Dipole sum rules for the m = 3 state of planar hydrogen, and the bounds that they give

In atomic units and the continuum, H = −½∇² − 1/r in the plane, and ψ is its nodeless state with m = 3, of energy E = −2/49. The operator W = x + iy raises its angular momentum by 1. Let w be the weights of the normalized Wψ on the levels of H, continuum included, and ω their energies above E, in units of 2|E|. From the sums t_k = Σw/ωᵏ, bound this channel's mean excitation energy I, defined by t₋₁ ln I = Σwω ln ω; and X = Σww′/(ω + ω′), this channel's dispersion sum for two such systems. Bounds are rounded outwards. Widths are taken from the printed bounds; other table entries, intermediate steps and diagnostics use unrounded values.

With s = 2r/7, the reduced radial function of Wψ is g = s^(9/2) e⁻ˢ, with the moments ⟨s⁻²⟩ = 1/18, ⟨s⁻¹⟩ = 2/9, ⟨s⟩ = 5, ⟨s²⟩ = 55/2 and ⟨s³⟩ = 165. In its channel, K = (H − E)/(2|E|) acts as K sʲg = [(j + 1)sʲ⁻¹ − ½j(j + 8)sʲ⁻²]g. Its lowest levels are ω₁ = ½(1 − (7/9)²) = 16/81 and ω₂ = ½(1 − (7/11)²) = 36/121, and the continuum starts at ½. Since Kg = g/s, t₋₁ = 2/9 and t₋₂ = 1/18.

Inverse powers stay polynomial (Dalgarno–Lewis). Matching from the top power down gives K⁻¹g = (9/4 + s/2)g, K⁻²g = (141/16 + 47s/24 + s²/6)g and K⁻³g = (2539/64 + 2539s/288 + 127s²/144 + s³/24)g. So t₁ = 9/4 + 5/2 = 19/4, t₂ = ‖K⁻¹g‖²/‖g‖² = 81/16 + 45/4 + 55/8 = 371/16, and likewise t₃ = 22057/192, t₄ = 1322459/2304 and t₅ = 79685833/27648. All sums to t₁₈ take 32 ms in exact arithmetic. They are moments in u = 1/ω, which lies between 0 and 81/16. Gauss's rule with k free nodes matches 2k moments, and Radau's, with one more node fixed, matches 2k + 1. If a function's next derivative keeps one sign, so does the error of either.

For I, −ln u has positive even derivatives, so Gauss's rule for the weights wω is too low. Those of −u ln u are negative, so the rule for wω² is too high. One node each gives t₋₁/t₀ = 2/9 ≤ I ≤ t₋₂/t₋₁ = 1/4. Two nodes are the roots of 45/4 − 29u/4 + u² and of 9 − 27u/4 + u². They put 0.0404 at 2.250 and 0.1818 at 5.000 in the first case, and 0.0165 at 1.829 and 0.0390 at 4.921 in the second.
k | last sum used | lower | upper | width/I
1 | t₀ | 0.222 | 0.250 | 12%
2 | t₂ | 0.2312 | 0.2326 | 0.60%
3 | t₄ | 0.23188 | 0.23206 | 0.078%
4 | t₆ | 0.231975 | 0.232007 | 0.014%
5 | t₈ | 0.2319919 | 0.2319998 | 0.0034%
6 | t₁₀ | 0.2319960 | 0.2319984 | 0.0010%
The closed-form spectrum gives I = 0.231998 to six digits (uncertified).

For X, the kernel uu′/(u + u′) has negative even derivatives in each variable, so Gauss's rule for w is too high. That for wω, with the kernel u²u′²/(u + u′), is too low. One node each gives 1/(2t₋₁) = 9/4 ≤ X ≤ t₁/2 = 19/8. Two nodes for w are the roots of 77/6 − 91u/12 + u², with 0.1143 at 2.549 and 0.8857 at 5.034. So X ≤ 0.1143²×1.2747 + 2×0.1143×0.8857×1.6923 + 0.8857²×2.5170 ≈ 2.334. For wω they are 0.0404 at 2.250 and 0.1818 at 5.000.
k | last sum used | lower | upper | width/X
1 | t₁ | 2.25 | 2.38 | 5.6%
2 | t₃ | 2.3318 | 2.3338 | 0.086%
3 | t₅ | 2.333269 | 2.333300 | 0.0013%
4 | t₇ | 2.33329201 | 2.33329254 | 2.3×10⁻⁵%
The closed-form spectrum gives X = 2.33329 to six digits (uncertified).